Consistent marginals for the spin-(1, ½, 1) Ising–Heisenberg chain of linked triangles with single-ion anisotropy

Each cell n ∈ ℤ has spins aₙ, bₙ and cₙ of lengths 1, ½ and 1 (ħ = 1), and

H = Σₙ [aᶻₙbᶻₙ + bᶻₙcᶻₙ + aᶻₙcᶻₙ + cₙ·aₙ₊₁ + (aᶻₙ)² + (cᶻₙ)²].

Bound the ground-state energy per cell, e, by requiring a cluster's density matrix to look translation invariant.

Gaps and percentages come from the printed, rounded numbers, unless stated otherwise.

On the consecutive sites a₁, b₁, c₁, a₂, b₂, c₂ (written a₁…c₂), sharing each term equally among its copies gives

K = (1/2) [aᶻ₁bᶻ₁ + aᶻ₂bᶻ₂ + bᶻ₁cᶻ₁ + bᶻ₂cᶻ₂ + aᶻ₁cᶻ₁ + aᶻ₂cᶻ₂ + (aᶻ₁)² + (aᶻ₂)² + (cᶻ₁)² + (cᶻ₂)²] + c₁·a₂,

whose translates add up to H. The lowest sectors of K begin at −1.5 for total Sᶻ = 0 (70 states), −1.414 for ±1 (61) and −0.75 for ±2 (40). So e ≥ −1.5 (bounds are verified and rounded outwards). Averaged over translations, the true state has the same reduced density matrix (marginal) on a₁b₁c₁ and a₂b₂c₂, and minimizing ⟨K⟩ under that condition raises the bound to −1.168. To see what matters, each row below requires one more operator to have the same mean on all its copies in the cluster. Each was picked for its gain and simplicity, from up to 13 tried at that step.

operator | copies' means in the previous optimal density matrix | e ≥ | part of the full gain so far | lost if only this row is dropped (from unrounded values)
(aᶻₙ)² | 0.00, 0.56 | −1.368 | 40% | 51%
(cᶻₙ)² | 0.51, 0.00 | −1.247 | 76% | 51%
aᶻₙbᶻₙ | −0.23, −0.01 | −1.188 | 94% | 6%
bᶻₙcᶻₙ | −0.06, −0.22 | −1.168 | 100% | 6%

The multipliers of these conditions add terms that cancel between translates. Rounded, they give the certificate

K′ = 0.3 aᶻ₁bᶻ₁ + 0.7 aᶻ₂bᶻ₂ + 0.7 bᶻ₁cᶻ₁ + 0.3 bᶻ₂cᶻ₂ + 0.5 aᶻ₁cᶻ₁ + 0.5 aᶻ₂cᶻ₂ + c₁·a₂ + 0.1 (aᶻ₁)² + 0.9 (aᶻ₂)² + 0.9 (cᶻ₁)² + 0.1 (cᶻ₂)².

The lowest sectors of K′ begin at −1.1872 for total Sᶻ = 0, −1.170 for ±1 and −0.965 for ±2. The lowest is a root of 50λ³ − 65λ² − 87λ + 72. So e ≥ −1.188. The last row's −1.168 uses the multipliers before rounding, in a separate certificate.

Matrix-product states of bond dimension χ give e ≤ −0.843 (χ = 2) and −1.133 (χ = 4 to 32). The best product state found has −0.336, so the correlation energy is about 0.797. The table's three lower bounds impose no condition, equal means for the terms of H, and equal marginals. The gap from the third to −1.133 is given relative to the correlation energy.

best cluster tried of each length | states | no condition | terms of H | marginals | gap | time
a₁…a₂ | 54 | −1.247 | −1.247 | −1.247 | 14% | 0.04 s
c₁…a₃ | 162 | −1.168 | −1.168 | −1.168 | 4.4% | 0.07 s
a₁…c₂ | 324 | −1.5 | −1.168 | −1.168 | 4.4% | 0.2 s
a₁…a₃ | 972 | −1.247 | −1.145 | −1.144 | 1.4% | 2 s

Hence −1.144 ≤ e ≤ −1.133. The lower bound comes from the marginals on a₁…a₃, by a separate certificate that is not printed. On a₁…a₃, operators outside H close 8% of the gap left at −1.145.

uncertified mean | optimum on 6 spins | on 7 | trial state
aᶻₙbᶻₙ | −0.100 | −0.109 | −0.101
bᶻₙcᶻₙ | −0.100 | −0.084 | −0.101
aᶻₙcᶻₙ | −0.111 | −0.077 | −0.033
cₙ·aₙ₊₁ | −1.746 | −1.731 | −1.723
(aᶻₙ)² | 0.444 | 0.428 | 0.413
(cᶻₙ)² | 0.444 | 0.428 | 0.413

The optimum has entropy 2.37 bits on a₁…c₂ but 3.63 on a₁b₁c₁, a drop that no translation-invariant state can have. On a₁…a₃ the drop is 0.063 bits.

With coefficient g on O = (aᶻₙ)² + (cᶻₙ)², equal marginals within a₁…a₃ and freshly optimized trial states with χ ≤ 16 give:

g | e ≥ | e ≤ | product state | gap | ⟨O⟩ at the optimum | in the trial state
0.25 | −2.023 | −1.986 | −1.500 | 7.6% | 1.487 | 1.487
0.5 | −1.676 | −1.646 | −1.000 | 4.6% | 1.280 | 1.242
1 | −1.144 | −1.133 | −0.336 | 1.4% | 0.856 | 0.825
1.5 | −0.8053 | −0.8034 | −0.1017 | 0.27% | 0.522 | 0.515
2 | −0.59952 | −0.59929 | −0.00368 | 0.039% | 0.320 | 0.319